Freezing one spin at a time: a lower bound for a seven-site cluster with 13 bonds in the Hubbard model

The seven sites have one orbital each, and the 13 bonds are 1–2–3–4–5–6, 1–4, 1–5, 1–6, 1–7, 2–4, 2–5, 3–5 and 4–7. The Hamiltonian is H = −t Σ hᵢⱼ + U Σ nᵢ↑nᵢ↓, where hᵢⱼ = Σσ (c†ᵢσ cⱼσ + h.c.) hops along a bond. Here t = −1 and U = 3, so energies are in units of |t|.

We bound E₀, the lowest energy of this finite lattice model with six electrons, from below using only 7×7 matrices.

Bounds are rounded outwards (lower ones down, upper ones up), unless marked “about”. Gaps and percentages come from the printed numbers.

The one-electron levels are −1.8595, −1.6180, −1.3795, −0.6734, 0.6180, 0.8563 and 4.0561, so six free electrons close a shell below a gap of 0.7061. Minimizing the one-body part and the interaction separately gives about −9.71. From above, the best determinant found, which breaks spin symmetry with |n↑ − n↓| up to 0.65, gives −6.028 and a Lanczos vector of spin 0 over 1225 determinants gives E₀ ≤ −6.707, a correlation energy of 0.679.

Every multiplet has a state with three electrons of each spin. Write H = H↑ + H↓, where H↑ has the up spins' one-body terms and half of the interaction. The down electrons don't move in H↑ (a Falicov–Kimball model), so its minimum is found by freezing them on three sites, raising those by 1.5, and filling the lowest three levels. H↓ has the same minimum. There are 35 patterns, in 21 symmetry classes, and all were bounded in interval arithmetic in <0.01 s. These are the lowest eight and the highest two. A bond is cut if just one of its ends holds a frozen electron.

frozen on | equivalent patterns | bonds cut | moving electrons there | energy ≥
{3, 6, 7} | 1 | 7 | 0.32 | −3.9781
{1, 6, 7} | 1 | 5 | 0.33 | −3.8485
{2, 3, 6} | 2 | 7 | 0.45 | −3.8451
{2, 6, 7} | 1 | 8 | 0.52 | −3.7713
{1, 2, 6} | 2 | 7 | 0.65 | −3.5509
{2, 4, 6} | 2 | 9 | 0.62 | −3.5375
{1, 3, 6} | 2 | 8 | 0.70 | −3.5209
{3, 5, 6} | 2 | 6 | 0.38 | −3.5209
{1, 3, 4} | 2 | 9 | 0.62 | −3.0223
{3, 4, 5} | 1 | 7 | 0.61 | −2.9964

With {3, 6, 7} frozen, the filled levels are −1.527, −1.351 and −1.100, and the next is 0.148. Before rounding, the filled levels add up to the table's first energy, so E₀ ≥ 2×(−3.9781) = −7.9562. That closes 58% of the distance from −9.71 to the upper bound and leaves 184% of the correlation energy.

Nothing yet makes the frozen and the moving electrons share one density, as the two spins do at Sᶻ = 0 in any multiplet. Adding Σ wᵢ(nᵢ↑ − nᵢ↓) to H↑ and subtracting it from H↓ leaves H unchanged, and keeps the halves mirror images. A moving electron now pays wᵢ and a frozen one −wᵢ. The table gives mean densities per spin and site for the pattern above, each rounded on its own, and tuned values of w, with w₁ = 0.

equivalent sites | frozen | moving | trial state | w
1 | 0 | 0.63 | 0.41 | 0
2 | 0 | 0.59 | 0.37 | −0.17
3 | 1 | 0.09 | 0.43 | −0.07
4, 5 | 0 | 0.74 | 0.50 | 0.02
6, 7 | 1 | 0.11 | 0.40 | −0.25

lowest patterns now | bonds cut | filled levels' sum ≥ | Σw over the pattern | energy ≥
{1, 4, 6} | 8 | −3.7788 | −0.23 | −3.5488
{1, 2, 4} | 8 | −3.6984 | −0.15 | −3.5484
{2, 4, 5} | 8 | −3.6758 | −0.13 | −3.5458
{3, 6, 7} | 7 | −4.1157 | −0.57 | −3.5457
{2, 3, 4} | 6 | −3.7625 | −0.22 | −3.5425
{1, 4, 5} | 9 | −3.4972 | 0.04 | −3.5372

So E₀ ≥ 2×(−3.5488) = −7.0976, and the gap shrinks by 69%, to 58% of the correlation energy. For other U and electron numbers N the same steps give:

U | N | a lowest pattern at w = 0 | bonds cut | E₀ ≥ | with tuned w | E₀ ≤ (determinant)
−4 | 6 | {1, 4, 5} | 9 | −18.077 | −17.466 | −16.579
0.5 | 6 | {2, 6, 7} | 8 | −9.265 | −9.070 | −9.021
2 | 6 | {3, 6, 7} | 7 | −8.332 | −7.693 | −7.014
4 | 6 | {3, 6, 7} | 7 | −7.682 | −6.681 | −5.389
8 | 6 | {3, 6, 7} | 7 | −7.066 | −5.886 | −4.505
16 | 6 | {3, 6, 7} | 7 | −6.607 | −5.386 | −4.088
3 | 2 | {4} | 5 | −3.715 | −3.504 | −3.477
3 | 4 | {5, 6} | 5 | −6.495 | −6.312 | −5.688
3 | 8 | {1, 3, 6, 7} | 8 | −5.670 | −5.073 | −4.046
3 | 10 | {1, 2, 3, 4, 6} | 7 | −0.037 | 0.122 | 0.498
3 | 12 | {1, 2, 3, 4, 5, 6} | 2 | 6.996 | 7.290 | 7.404